Bounds on the pair-binding energy of an 11-site piece of the triangular lattice in the attractive Hubbard model

The sites, with one orbital each, lie on a triangular grid:

 1   2
   3       4   5
 6   7   8   9
  10  11

The 17 nearest-neighbour bonds are 1–2–3, 4–5, 6–7–8–9, 10–11, 1–3, 3–6, 3–7, 4–8, 4–9, 5–9, 6–10, 7–10, 7–11 and 8–11. The Hamiltonian is H = −t Σ hᵢⱼ + Σ εᵢnᵢ + U Σ nᵢ↑nᵢ↓, where hᵢⱼ = Σσ (c†ᵢσ cⱼσ + h.c.) hops along a bond. Here t = 1 and U = −3, so energies are in units of t. The site energy εᵢ is −3 on sites 1 and 2, and 0 elsewhere.

E(N) is the lowest energy of this finite lattice model with N electrons and any spin. We bound Δ = E(12) + E(10) − 2E(11).

Bounds are rounded outwards (lower ones down, upper ones up). Differences and percentages come from the printed numbers.

The one-electron levels are −4.5324, −3.2741, −2.3625, −2, −0.7306, 0, 0.7552, 1, 1.4767, 1.5646 and 2.1031, so 11 free electrons leave an open shell, with one in the orbital at 0. Site by site, the frontier orbital is (0.10, 0.10, −0.41, 0, 0.41, 0, −0.21, −0.41, 0, 0.62, 0.21) at 0.

energy | N = 10 | N = 11 | N = 12 | second difference
free electrons | −25.7992 | −25.7992 | −25.7992 | 0.0000
least interaction energy | −15 | −15 | −18 | −3
best determinant found (upper bounds) | −34.960 | −35.831 | −37.572 | −0.870
Lanczos vector (upper bounds) | −35.737 | −36.633 | −38.496 | −0.967

The Lanczos vectors have spins 0, 1/2 and 0. To prove Δ < 0, a lower bound on E(11) must exceed the mean of its neighbours' upper bounds, −37.1165. For each N we minimize ⟨H⟩ over moments for which ⟨A†B⟩ is a positive semidefinite matrix and ⟨A†(Σnᵢ − N)⟩ = 0, averaging over the four permutations of the sites that preserve H, and verify the dual solution in interval arithmetic. For N = 11 every multiplet has a member with total Sᶻ = ½, so that is fixed too. Rung 0 draws A and B from 1, cᵢσ, nᵢ, nᵢ↑nᵢ↓, cᵢ↑cᵢ↓ and the spins Sᵢ, and each later rung adds a family, all together with adjoints, spin-rotated images and i ↔ j.

rung | added | most moments | seconds | E(10) ≥ | E(11) ≥ | E(12) ≥ | Δ ≥ | Δ ≤
0 | – | 515 | 0.2 | −40.800 | −40.800 | −43.800 | −11.334 | 7.367
1 | nᵢ↓cᵢ↑ on the 11 sites | 739 | 0.4 | −36.241 | −37.414 | −39.201 | −2.176 | 0.595
2 | c†ⱼ↓cᵢ↑cᵢ↓ on the 17 bonds | 2044 | 4.0 | −36.152 | −37.194 | −39.091 | −1.977 | 0.155
3 | nᵢcⱼ↑ on the 17 bonds | 4077 | 26 | −35.880 | −36.901 | −38.710 | −1.324 | −0.431

Rung 3 is the first to prove Δ < 0, so no chemical potential makes N = 11 the ground state. Moving one electron between two separate copies that hold 11 each lowers their total energy by 0.431 to 1.324. The last brackets on the three energies are 0.143, 0.268 and 0.214 wide, which makes that on Δ 0.893 wide, or 92% of the trial states' |Δ|.

Rung 2 gives these bounds when it is told less about the sector. With only the mean number fixed, it admits an equal mixture of 10 and 12 electrons, so no list of operators could prove Δ < 0.

rung 2 with | E(10) ≥ | E(11) ≥ | E(12) ≥ | Δ ≥ | Δ ≤
no condition on Sᶻ | −36.152 | −37.734 | −39.091 | −1.977 | 1.235
only ⟨Σnᵢ⟩ = N | −36.154 | −37.736 | −39.093 | −1.981 | 1.239

These are some of the last rung's uncertified moments, with the symmetry-averaged trial states' in brackets.

moment | N = 10 | N = 11 | N = 12
⟨n₁⟩ | 1.969 (1.970) | 1.973 (1.973) | 1.980 (1.980)
⟨n₃⟩ | 0.520 (0.510) | 0.761 (0.720) | 0.953 (0.970)
⟨n₄⟩ | 0.631 (0.648) | 0.602 (0.593) | 0.598 (0.581)
⟨n₅⟩ | 0.624 (0.562) | 0.900 (0.907) | 1.092 (1.082)
⟨n₆⟩ | 0.966 (1.033) | 0.888 (0.958) | 0.901 (0.864)
⟨n₇⟩ | 0.629 (0.616) | 0.632 (0.604) | 0.649 (0.623)
⟨n₈⟩ | 0.761 (0.701) | 0.980 (1.005) | 1.144 (1.206)
Σ⟨nᵢ↑nᵢ↓⟩ | 3.713 (3.663) | 4.062 (3.937) | 4.717 (4.653)

Around other electron numbers, rung 2 gives:

N | E(N) ≥ | E(N) ≤ | Δ ≥ | trial Δ | Δ ≤
7 | −28.822 | −28.643 | – | – | –
8 | −32.185 | −32.056 | 1.546 | 2.012 | 2.270
9 | −33.744 | −33.457 | −1.423 | −0.879 | −0.305
10 | −36.152 | −35.737 | 0.536 | 1.384 | 2.214
11 | −37.194 | −36.633 | −1.977 | −0.967 | 0.155
12 | −39.091 | −38.496 | 0.119 | 1.336 | 2.526
13 | −39.679 | −39.023 | −2.171 | −0.917 | 0.395
14 | −41.126 | −40.467 | −0.239 | 1.263 | 2.581
15 | −41.494 | −40.648 | – | – | –